One qubit and two modes with transverse and longitudinal coupling

With Pauli matrices X, Y, Z and untruncated oscillators a and b, in units of a's quantum,
H = Z + a†a + 1.5b†b + 0.6X(a + a†) + Z(b + b†).
Bound the ground energy E from below, by sums of squares and by constraints on the ground state's moments.

Bounds are rounded outwards (lower ones down, upper ones up). Gaps and percentages come from the printed numbers, unless stated otherwise.

H is real and commutes with Z(−1)^(a†a). A Ritz state with up to 10 quanta gives E ≤ −1.74391676, which is S ≈ 0.744 below the uncoupled level at −1.000. Dropping the squares A†A with A = 0.6X + a and 1.5A†A with A = (2/3)Z + b leaves −77/75 + Z, so E ≥ −2.0267, a gap of 0.38 S.

Any other squares A†A may be dropped too, if what remains acts on the qubit alone. Letting A combine a, a†, b, b† and qubit operators of the same symmetry gives −1.8064, closing 78% of that gap. Further terms in A, the best pair first, with the runners-up in brackets:
iYb and iYb†: −1.7627, 93% closed (in their place, the pair with iYa would reach about −1.7627 and that with Xb −1.7700).
Xb and Xb†: −1.7464, 99% closed (in their place, the pair with Za would reach about −1.7564 and that with Xa −1.7594).
Za and Za†: −1.74456, 99.8% closed (in their place, the pair with Xa would reach about −1.74640 and that with Zb −1.74640).

Pruned and rounded, such a certificate is H = R + Σ Qᵢⱼvᵢ†vⱼ, with Q positive semidefinite and given by its lower triangle:
v = (X, iY, a, a†, Xb, Xb†, iYb, iYb†),
Q = [1.18; −0.395, 0.299; 0.362, −0.107, 0.939; 0.238, −0.107, 0, 0.061; −0.525, 0.081, −0.074, −0.079, 0.563; 0.333, −0.147, 0.079, 0.074, −0.132, 0.103; −0.589, 0.04, −0.074, −0.124, 0.105, −0.133, 0.723; −0.345, 0.152, −0.124, −0.074, 0.133, −0.105, 0.132, 0.111].
Expanding reproduces H's terms with oscillators, for example:
Xa: 0.362 + 0.238 = 0.6
Zb: 0.589 + 0.345 − 0.081 + 0.147 = 1
a†a: 0.939 + 0.061 = 1
b†b: 0.563 + 0.103 + 0.723 + 0.111 = 1.5
b: −0.525 + 0.333 + 0.04 + 0.152 = 0
iYa: 0.107 − 0.107 = 0
b²: −0.132 + 0.132 = 0
Xab: 0.079 − 0.079 = 0
Xb†a: −0.074 + 0.074 = 0
iYab: 0.124 − 0.124 = 0
What remains is R = −1.754, so E ≥ −1.754. This short version closes 96% of the first gap.

Allowing every A that is linear in the oscillators is the same as minimizing ⟨H⟩ over moments of degree 2 with all ⟨A†A⟩ ≥ 0, and gives −1.74456. An eigenstate also has ⟨[H, O]⟩ = 0, which that optimum violates. For example, with shares from unrounded bounds:
[H, Zb] = −1 − 1.5Zb − 1.2i(Yab + Ya†b) has the mean 0.0048. Imposed alone, it closes 1.9% of what is left.
[H, iYa] = −0.6Z + 2Xa − iYa − 1.2(Za² + Za†a) + 2(Xab + Xb†a) has the mean 0.0038. Imposed alone, it closes under 1% of what is left.
[H, Xa] = −0.6 − Xa + 2iYa + 2i(Yab + Yb†a) has the mean −6.7e-4. Imposed alone, it closes under 1% of what is left.
A ground state has ⟨O†[H, O]⟩ ≥ 0 as well, since O cannot lower its energy. The cases that limit the fourth moments are
O = a²: ⟨1.2Xa†²a + 2a†²a²⟩ ≤ 0.
O = ab: ⟨Za†b†a + 0.6Xa†b†b + 2.5a†b†ab⟩ ≤ 0.
O = b²: ⟨2Zb†²b + 3b†²b²⟩ ≤ 0.

In the table O runs over the products whose commutator fits the degree, and ⟨Oᵢ†[H, Oⱼ]⟩ is a positive matrix.
constraints | moments | lower bound | gap/S | time
degree 2: squares | 17 | −1.74456 | 8.6e-4 | 8 ms
and [H, O] | 17 | −1.74442 | 6.8e-4 | 8 ms
and O†[H, O] | 17 | −1.74442 | 6.8e-4 | 10 ms
degree 4: squares alone | 75 | −1.74456 | 8.6e-4 | 30 ms
and O†[H, O] for O = a², ab, b² | 75 | −1.743958 | 5.5e-5 | 20 ms
and [H, O] | 75 | −1.743941 | 3.3e-5 | 30 ms
and O†[H, O] | 75 | −1.74391678 | 2.7e-8 | 40 ms
Squares of degree 4 alone gain nothing, as their quartic terms cannot cancel. The solver's residuals are bounded with the ground state's ‖aᵏψ‖ ≤ 0.6ᵏ and ‖bᵏψ‖ ≤ (2/3)ᵏ, which follow from taking those powers for O. Maximizing ⟨H⟩ under the last row's constraints gives E ≤ −1.7439154 with no trial state.

With ⟨H⟩ held below the Ritz bound, the sixth row encloses these moments of the equal mixture of ground states:
moment | first row's optimum (uncertified) | proved
⟨Z⟩ | −0.961 | [−0.9626, −0.9625]
⟨Xa⟩ | −0.140 | [−0.1388, −0.1387]
⟨Zb⟩ | −0.631 | [−0.6312, −0.6311]
⟨a²⟩ | 0.084 | [0.0832, 0.0833]
⟨a†a⟩ | 0.026 | [0.0256, 0.0257]
⟨b†b⟩ | 0.414 | [0.4145, 0.4146]